Keeping one direction of a positive remainder for a cosine potential between two walls

(a) A particle on 0 < θ < π, with ψ = 0 at both ends, has H = −d²/dθ² + V with V = −cos θ (ħ²/2m = 1). E₀ is its lowest energy. Compare V with a solvable potential, then improve that bound by the Cauchy–Schwarz inequality.
(b) As in (a), with V = −2 cos θ.
(c) As in (a), with V = −4 cos θ.

Bounds are rounded outwards (lower ones down, upper ones up). Percentages come from the rounded numbers as printed.

(a) Writing ψ = f(θ) sin θ turns H into −∇² + V on f, where ∇²f = f″ + 2f′ cot θ, with weight sin²θ, and V gains the constant 1. With c = cos θ ∈ [−1, 1] and the constant 1 included, V = 1 − c.

Without V, H₀ has the levels n(n + 2), with φ = 1 at energy e₀ = 0 and a gap Δ = 3 above it. The remainder P = V is nonnegative,
  V = 1 − c ≥ 0
and dropping it gives E₀ ≥ 0.

Keep instead P ≥ |Pφ⟩⟨Pφ|/⟨P⟩ and H₀ ≥ e₀ + Δ(1 − |φ⟩⟨φ|). Their sum exceeds e₀ by at least the lower eigenvalue δ of a 2 × 2 matrix on the span of φ and Pφ, with trace Δ + ⟨P²⟩/⟨P⟩ and determinant Δ⟨P⟩. Averaging over the normalized measure, ⟨cⁿ⁺²⟩/⟨cⁿ⟩ = (n + 1)/(n + 4) and odd moments vanish, so ⟨c²⟩ = 1/4. Then
  ⟨P⟩ = ⟨−c + 1⟩ = 1
  ⟨P²⟩ = ⟨c² − 2c + 1⟩ = 1/4 + 1 = 5/4
  trace = 3 + (5/4) = 17/4 and determinant = 3
so E₀ ≥ δ = 17/8 − √((17/8)² − 3) = 17/8 − √97/8 > 0.893. From above, φ itself gives E₀ ≤ 1.

Take f = 1 + 2c/5 + c²/5, so that f′ = (−2c/5 − 2/5) sin θ. With ⟨c⁴⟩ = 1/8 as well,
  norm = ⟨c⁴/25 + 4c³/25 + 14c²/25 + 4c/5 + 1⟩ = 1/200 + 7/50 + 1 = 229/200
  kinetic = ⟨−4c⁴/25 − 8c³/25 + 8c/25 + 4/25⟩ = −1/50 + 4/25 = 7/50
  potential = ⟨−c⁵/25 − 3c⁴/25 − 2c³/5 − 6c²/25 − c/5 + 1⟩ = −3/200 − 3/50 + 1 = 37/40
and E₀ ≤ (7/50 + 37/40)/(229/200) = 213/229 < 0.931.

So 0.893 ≤ E₀ ≤ 0.931, a gap of 2.0% of the zero-point energy (1.92). Numerically (uncertified) E₀ ≈ 0.9181. On the same scale the lower bounds 0.000 and 0.893 miss it by 48% and 1.3%, and the upper bounds 1.000 and 0.931 by 4.3% and 0.67%. The projection recovers 97% of what dropping P lost.

(b) With c = cos θ ∈ [−1, 1] and the constant 1 included, V = 1 − 2c.

Without V, H₀ has the levels n(n + 2), with φ = 1 at energy e₀ = 0 and a gap Δ = 3 above it. The remainder P = V + 1 is nonnegative,
  V + 1 = 2 − 2c = 2(1 − c) ≥ 0
and dropping it gives E₀ ≥ −1.

Averaging over the normalized measure, ⟨cⁿ⁺²⟩/⟨cⁿ⟩ = (n + 1)/(n + 4) and odd moments vanish, so ⟨c²⟩ = 1/4. Then
  ⟨P⟩ = ⟨−2c + 2⟩ = 2
  ⟨P²⟩ = ⟨4c² − 8c + 4⟩ = 1 + 4 = 5
  trace = 3 + 5/2 = 11/2 and determinant = 6
so E₀ ≥ −1 + δ = −1 + 11/4 − √((11/4)² − 6) = 1/2 = 0.5. From above, φ itself gives E₀ ≤ −1 + 2 = 1.

Take f = 1 + c/2 + c²/4, so that f′ = (−c/2 − 1/2) sin θ. With ⟨c⁴⟩ = 1/8 as well,
  norm = ⟨c⁴/16 + c³/4 + 3c²/4 + c + 1⟩ = 1/128 + 3/16 + 1 = 153/128
  kinetic = ⟨−c⁴/4 − c³/2 + c/2 + 1/4⟩ = −1/32 + 1/4 = 7/32
  potential = ⟨−c⁵/8 − 7c⁴/16 − 5c³/4 − 5c²/4 − c + 1⟩ = −7/128 − 5/16 + 1 = 81/128
and E₀ ≤ (7/32 + 81/128)/(153/128) = 109/153 < 0.713.

So 0.500 ≤ E₀ ≤ 0.713, a gap of 7.9% of the zero-point energy (2.69). Numerically (uncertified) E₀ ≈ 0.6867. On the same scale the lower bounds −1.000 and 0.500 miss it by 63% and 6.9%, and the upper bounds 1.000 and 0.713 by 12% and 0.98%. The projection recovers 89% of what dropping P lost.

(c) With c = cos θ ∈ [−1, 1] and the constant 1 included, V = 1 − 4c.

Without V, H₀ has the levels n(n + 2), with φ = 1 at energy e₀ = 0 and a gap Δ = 3 above it. The remainder P = V + 3 is nonnegative,
  V + 3 = 4 − 4c = 4(1 − c) ≥ 0
and dropping it gives E₀ ≥ −3.

Averaging over the normalized measure, ⟨cⁿ⁺²⟩/⟨cⁿ⟩ = (n + 1)/(n + 4) and odd moments vanish, so ⟨c²⟩ = 1/4. Then
  ⟨P⟩ = ⟨−4c + 4⟩ = 4
  ⟨P²⟩ = ⟨16c² − 32c + 16⟩ = 4 + 16 = 20
  trace = 3 + 20/4 = 8 and determinant = 12
so E₀ ≥ −3 + δ = −3 + 4 − √(4² − 12) = −1. From above, φ itself gives E₀ ≤ −3 + 4 = 1.

Take f = 1 + 2c + c², so that f′ = (−2c − 2) sin θ. With ⟨c⁴⟩ = 1/8 as well,
  norm = ⟨c⁴ + 4c³ + 6c² + 4c + 1⟩ = 1/8 + 3/2 + 1 = 21/8
  kinetic = ⟨−4c⁴ − 8c³ + 8c + 4⟩ = −1/2 + 4 = 7/2
  potential = ⟨−4c⁵ − 15c⁴ − 20c³ − 10c² + 1⟩ = −15/8 − 5/2 + 1 = −27/8
and E₀ ≤ (7/2 − 27/8)/(21/8) = 1/21 < 0.05.

So −1.00 ≤ E₀ ≤ 0.05, a gap of 27% of the zero-point energy (3.90). Numerically (uncertified) E₀ ≈ −0.097. On the same scale the lower bounds −3.00 and −1.00 miss it by 74% and 23%, and the upper bounds 1.00 and 0.05 by 28% and 3.8%. The projection recovers 69% of what dropping P lost. Temple's inequality can't use this φ and this gap, because ⟨P⟩ ≥ Δ.